Casimir bounds for spins 1 on a polyhedron of 8 triangles and 3 hexagons

All 12 sites have spin s = 1. H = Σ J Sᵢ·Sⱼ over 21 bonds:
J = 3 on 1–8, 2–4, 3–4, 3–5, 5–12, 6–7, 8–10, 9–10, 9–11
J = 1 on 1–2, 1–10, 2–3, 3–12, 4–6, 5–6, 7–8, 7–9, 10–11, 11–12
J = −1 on 4–5, 8–9
Bound E₀, the lowest of its 531,441 energies, by splitting H into solvable pieces.

Bounds are rounded outwards (lower ones down, upper ones up). Gaps, the slack and its shares come from the printed numbers.

If H is a sum of pieces, E₀ is at least the sum of their lowest eigenvalues. S(A) sums the spins on the sites A, so S(A)² = Σ s(s+1) + 2Σ Sᵢ·Sⱼ. Two such spins of sizes a and b, coupled to c (written a ⊗ b → c), have S(A)·S(B) = [c(c+1) − a(a+1) − b(b+1)]/2. Images are under the 4 symmetries generated by (1 2)(3 10)(4 8)(5 9)(6 7)(11 12) and (1 11)(2 12)(4 5)(8 9).

Minimizing each bond, E₀ ≥ −10×1×(1 + 1) − 9×3×1×(1 + 1) − 2×1×1 = −76. That would need S₃·S(2,4,5,12) = −4×2 = −8, below its minimum −5.

A star is a site with some of its neighbours. A linear program shares the couplings among stars:
  0.5 S₃·S(2,4,5,12) ≥ −0.5×1×(4 + 1) = −2.5; likewise S₁₀·S(1,8,9,11)
  0.5 S₁·S(2,8,10) ≥ −0.5×1×(3 + 1) = −2; likewise S₂·S(1,3,4), S₁₁·S(9,10,12) and S₁₂·S(3,5,11)
  S₆·S(4,5,7) ≥ −1×(3 + 1) = −4; likewise S₇·S(6,8,9)
  2.5 S₄·S(2,3) ≥ −2.5×1×(2 + 1) = −7.5; likewise S₅·S(3,12), S₈·S(1,10) and S₉·S(10,11)
  −S₄·S₅ ≥ −1×1 = −1; likewise S₈·S₉
  S₆·S₇ ≥ −1×(1 + 1) = −2
Pairs in several pieces get their full J: 2×0.5 = 1 on 1–2, 1–10; 2.5 + 0.5 = 3 on 1–8, 3–4; 3×1 = 3 on 6–7 (and pairs equivalent by symmetry). So E₀ ≥ −2×2.5 − 4×2 − 2×4 − 4×7.5 − 2×1 − 2 = −55. No weights do better: ⟨Sᵢ·Sⱼ⟩ = −1 on 1–2, 4–6, 5–6, 7–8, 7–9, 11–12; −1.75 on 1–8, 2–4, 5–12, 9–11; −1.25 on 1–10, 2–3, 3–4, 3–5, 3–12, 8–10, 9–10, 10–11; 1 on 4–5, 8–9; −2 on 6–7 obeys all such inequalities at this energy. But it makes S(1,8,10)² = 6 + 2×(−1.75 − 2×1.25) = −2.5, below its minimum 0.

Adding triangles:
  S₄·S(2,3,6) ≥ −1×(3 + 1) = −4; likewise S₅·S(3,6,12), S₈·S(1,7,10) and S₉·S(7,10,11)
  0.5 S₁·S(2,8) ≥ −0.5×1×(2 + 1) = −1.5; likewise S₂·S(1,4), S₁₁·S(9,12) and S₁₂·S(5,11)
  0.5 S(1,8,10)² ≥ 0; likewise S(2,3,4)², S(3,5,12)² and S(9,10,11)²
  0.5 S₃·S(4,5) ≥ −0.5×1×(2 + 1) = −1.5; likewise S₁₀·S(8,9)
  0.5 S₄·S(2,3) ≥ −0.5×1×(2 + 1) = −1.5; likewise S₅·S(3,12), S₈·S(1,10) and S₉·S(10,11)
  −S₄·S₅ ≥ −1×1 = −1; likewise S₈·S₉
  3 S₆·S₇ ≥ −3×1×(1 + 1) = −6
Pairs in several pieces get their full J: 2×0.5 = 1 on 1–2; 2×1 + 2×0.5 = 3 on 1–8, 3–4 (and pairs equivalent by symmetry). Subtract the squares' s(s+1) terms, 6×2 = 12. So E₀ ≥ −4×4 − 4×1.5 − 2×1.5 − 4×1.5 − 2×1 − 6 − 12 = −51. Bicliques such as S(1,9)·S(8,10) gain nothing.

S(A)², S(B)² and S(A)·S(B) commute, so mixed pieces are solvable too, bonded or not:
  S₆·S(4,5,7) ≥ −1×(3 + 1) = −4; likewise S₇·S(6,8,9)
  0.5 S₁·S(2,8) ≥ −0.5×1×(2 + 1) = −1.5; likewise S₂·S(1,4), S₁₁·S(9,12) and S₁₂·S(5,11)
  0.5 S₃·S(4,5) − 0.5 S(4,5)² is least at 1 ⊗ 2 → 1: 0.5×(−3) − 0.5×6 = −4.5 [2 images]
  2.5 S₄·S(2,3) + 0.5 S(2,3)² is least at 1 ⊗ 2 → 1: 2.5×(−3) + 0.5×6 = −4.5 [4 images]
  S₆·S₇ ≥ −1×(1 + 1) = −2
Pairs in several pieces get their full J: 2×0.5 = 1 on 1–2; 2.5 + 0.5 = 3 on 1–8, 3–4; 3×1 = 3 on 6–7 (and pairs equivalent by symmetry). Subtract the squares' s(s+1) terms, 2×2 = 4. So E₀ ≥ −2×4 − 4×1.5 − 2×4.5 − 4×4.5 − 2 − 4 = −47.

Any state's mean energy bounds E₀ from above. A collinear state with 2, 3, 6, 8, 9, 12 down frustrates 1–10, 2–3, 3–12, 10–11 and gives −9×3 − 8×1 + 4×1 = −31. In a coupled state Sᵢ acts as gᵢS(A) (projection theorem), with g = 1 at first. Joining A to B adds the energy K times the product S(A)·S(B), where K = Σ J gᵢgⱼ over the bonds between them:
  Align S(3,12) to 2: g = 1/2, inner bonds 1×1 = 1.
  Align S(10,11) to 2: g = 1/2, inner bonds 1×1 = 1.
  S₆ with S₇, 1 ⊗ 1 → 0: product (0 − 2 − 2)/2 = −2, K = 3, energy −6.
  S(3,12) with S₅, 2 ⊗ 1 → 1: product (2 − 6 − 2)/2 = −3, K = 2×3×(1/2) = 3, energy −9; g scales by (6 − 3)/2 = 3/2 and −1/2.
  S₂ with S(3,5,12), 1 ⊗ 1 → 2: product (6 − 2 − 2)/2 = 1, K = 1×(3/4) = 0.75, energy 0.75; g scales by 1/2 and 1/2.
  S₉ with S(10,11), 1 ⊗ 2 → 1: product (2 − 2 − 6)/2 = −3, K = 2×3×(1/2) = 3, energy −9; g scales by (2 − 3)/2 = −1/2 and 3/2.
  S(2,3,5,12) with S₄, 2 ⊗ 1 → 1: product (2 − 6 − 2)/2 = −3, K = 3×(1/2) + 3×(3/8) − 1×(−1/4) = 2.875, energy −8.625; g scales by (6 − 3)/2 = 3/2 and −1/2.
  S₁ with S(9,10,11), 1 ⊗ 1 → 2: product (6 − 2 − 2)/2 = 1, K = 1×(3/4) = 0.75, energy 0.75; g scales by 1/2 and 1/2.
  S(1,9,10,11) with S₈, 2 ⊗ 1 → 1: product (2 − 6 − 2)/2 = −3, K = 3×(1/2) − 1×(−1/4) + 3×(3/8) = 2.875, energy −8.625; g scales by (6 − 3)/2 = 3/2 and −1/2.
  S(1,8,9,10,11) with S(2,3,4,5,12), 1 ⊗ 1 → 0: product (0 − 2 − 2)/2 = −2, K = 1×(3/4)×(3/4) + 1×(9/16)×(9/16) = 225/256, energy −225/128.
So E₀ ≤ 2×1 − 6 − 2×9 + 2×0.75 − 2×8.625 − 225/128 = −5057/128, with S = 0.

method | certified E₀ | relative gap to −43.019
21 bonds | ≥ −76.000 | 77%
+ 90 stars | ≥ −55.000 | 28%
+ 8 triangles | ≥ −51.000 | 19%
+ 6 bicliques | ≥ −51.000 | 19%
13 pieces as above | ≥ −47.000 | 9.3%
SDP, ⟨O†O⟩ ≥ 0 for O linear in the spins (22 moments, <0.1 s) | ≥ −62.001 | 44%
SDP, O quadratic (621 moments, 0.5 s) | ≥ −43.556 | 1.2%
collinear | ≤ −31.000 | 28%
coupled | ≤ −39.507 | 8.2%
matrix-product state (80 multiplets kept, S = 0, 0.6 s) | ≤ −43.019 | 0

Uncertified ⟨Sᵢ·Sⱼ⟩, averaged over images, in the matrix-product state (coupled state in brackets): −1.332 (−0.879) on 1–2, −1.407 (−1.500) on 1–8, 0.829 (0.875) on 1–10, −1.403 (−1.313) on 3–4, 0.825 (0.750) on 4–5, −0.776 (0.000) on 4–6, −1.734 (−2.000) on 6–7. The last split's slack, −43.019 + 47 = 3.981, divides among its pieces by how far their means in that state (from unrounded correlations) exceed their minima:
piece | mean | minimum | share with images
S₆·S(4,5,7) | −3.286 | −4 | 36%
2.5 S₄·S(2,3) + 0.5 S(2,3)² | −4.196 | −4.5 | 31%
0.5 S₃·S(4,5) − 0.5 S(4,5)² | −4.23 | −4.5 | 14%
0.5 S₁·S(2,8) | −1.37 | −1.5 | 13%
S₆·S₇ | −1.73 | −2 | 7%
Rounding makes the shares total 101%.